A quantum dot of six unit cubes in two layers

Layer 1:
· · ·
A · ·
B · ·

Layer 2:
· C D
E F ·
· · ·

Layers are stacked along z, with x to the right and y up the page. Bound the lowest eigenvalue λ of the continuum −∇² in the union of A to F, with ψ = 0 on its surface. Then bound the probabilities of some well-occupied cubes.

Bounds, including those on probabilities, are rounded outwards (lower ones down, upper ones up). Gaps and the probabilities' ranges come from the printed bounds.

Enlarging the dot lowers λ, so the enclosing 3×3×2 box gives λ ≥ π²(1/9 + 1/9 + 1/4) ≥ 4.660. The ball of the same volume 6, with a radius just under 1.1273, lies lower too (Faber–Krahn), so λ ≥ π²/1.1273² ≥ 7.766. Along a wall-to-wall chord of length ℓ, the kinetic energy is at least π²/ℓ² per unit probability. Summed over the axis-parallel chords through a point, 1/ℓ² is 1/4 + 1/4 + 1 = 3/2 in A, C, E and F; 1/4 + 1 + 1 = 9/4 in B and D. So λ ≥ 3π²/2 ≥ 14.80.

A plane section, which costs at least its own lowest level (certified separately), can replace two of the chords. Each cube then pays for its section and for the chord normal to it.

normal | sections and their lower bounds | a cheapest cube | λ ≥
x | ABE 9.58; CF 12.33; D 19.73 | E: 9.58 + π²/4 | 12.04
y | AEF 9.58; CD 12.33; B 19.73 | A: 9.58 + π²/4 | 12.04
z | CDEF 8.58; AB 12.33 | E: 8.58 + π²/4 | 11.04

The inscribed 1×2×1 box AB gives λ ≤ 9π²/4 ≤ 22.21. A better trial state mixes the normalized ground states of four boxes, each extended by zero: u₁ on AB (1×2×1, level 22.21), u₂ on AE (1×1×2, level 22.21), u₃ on CF (1×2×1, level 22.21) and u₄ on EF (2×1×1, level 22.21). Where they overlap, (∫uᵢuⱼ, ∫∇uᵢ·∇uⱼ) is (0.360, 5.34) for u₁u₂, u₂u₄ and u₃u₄. These are rounded to the safe side, and ψ = 3u₁ + 5u₂ + 3u₃ + 5u₄ has ∫ψ² ≥ 107.6 and ∫|∇ψ|² ≤ 2097.68, so λ ≤ 19.50.

Hersch's method gives each shared face its own number p, and adds p∫ψ² over that face to the energy on one side and −p∫ψ² on the other, which changes nothing in total. Each cube then separates into intervals with these Robin coefficients at their ends (∞ at walls), and λ is at least the lowest cube's level. The table gives each interval's two coefficients and its ground state, with rounded constants and coordinates measured within the cube, and adds up the exact levels, each rounded down.

cube | x ends: ground state | y | z | level ≥
A | (∞, ∞): sin(πx) | (2, ∞): sin(2.29(1−y)) | (∞, −0.7): sin(0.921z) | 9.86 + 5.23 + 0.84 = 15.93
B | (∞, ∞): sin(πx) | (∞, −2): sinh(1.92y) | (∞, ∞): sin(πz) | 9.86 − 3.67 + 9.86 = 16.05
C | (∞, 2): sin(2.29x) | (−0.7, ∞): sin(0.921(1−y)) | (∞, ∞): sin(πz) | 5.23 + 0.84 + 9.86 = 15.93
D | (−2, ∞): sinh(1.92(1−x)) | (∞, ∞): sin(πy) | (∞, ∞): sin(πz) | −3.67 + 9.86 + 9.86 = 16.05
E | (∞, 0): sin(πx/2) | (∞, ∞): sin(πy) | (0.7, ∞): sin(1.92(1−z)) | 2.46 + 9.86 + 3.68 = 16.00
F | (0, ∞): cos(πx/2) | (∞, 0.7): sin(1.92y) | (∞, ∞): sin(πz) | 2.46 + 3.68 + 9.86 = 16.00

Hence λ ≥ 15.93, set by A and C, which beats the planes' 12.04. Subdividing tightens this. Each row below uses the optimal p on its grid for the lower bound, and Rayleigh–Ritz with piecewise triquadratic functions for the upper one. Graded parts grow as 1:3:5 from both ends.

parts per side | numbers p | functions | lower | upper | gap/upper | time
1 | 5 | 11 | 16.00 | 18.24 | 12% | 10 ms
2 equal | 92 | 207 | 16.70 | 17.97 | 7.1% | 30 ms
4 equal | 944 | 2303 | 17.26 | 17.82 | 3.1% | 0.2 s
4 graded | 944 | 2303 | 17.39 | 17.79 | 2.2% | 0.2 s
6 graded | 3420 | 8591 | 17.56 | 17.77 | 1.2% | 1.1 s

Add a potential ±v where the ground state has probability P. As a trial state it gives λ(±v) ≤ λ ± vP, so with λ ≤ 17.77, Hersch's lower bounds on λ(+v) and λ(−v) confine P.

place | v | λ(+v) ≥ | λ(−v) ≥ | proved range of P | best trial state
E | 5 | 18.31 | 15.03 | 10.8% to 54.8% | 31.7%
F | 5 | 18.26 | 15.07 | 9.8% to 54.0% | 30.5%
A | 5 | 17.79 | 15.35 | 0.4% to 48.4% | 17.3%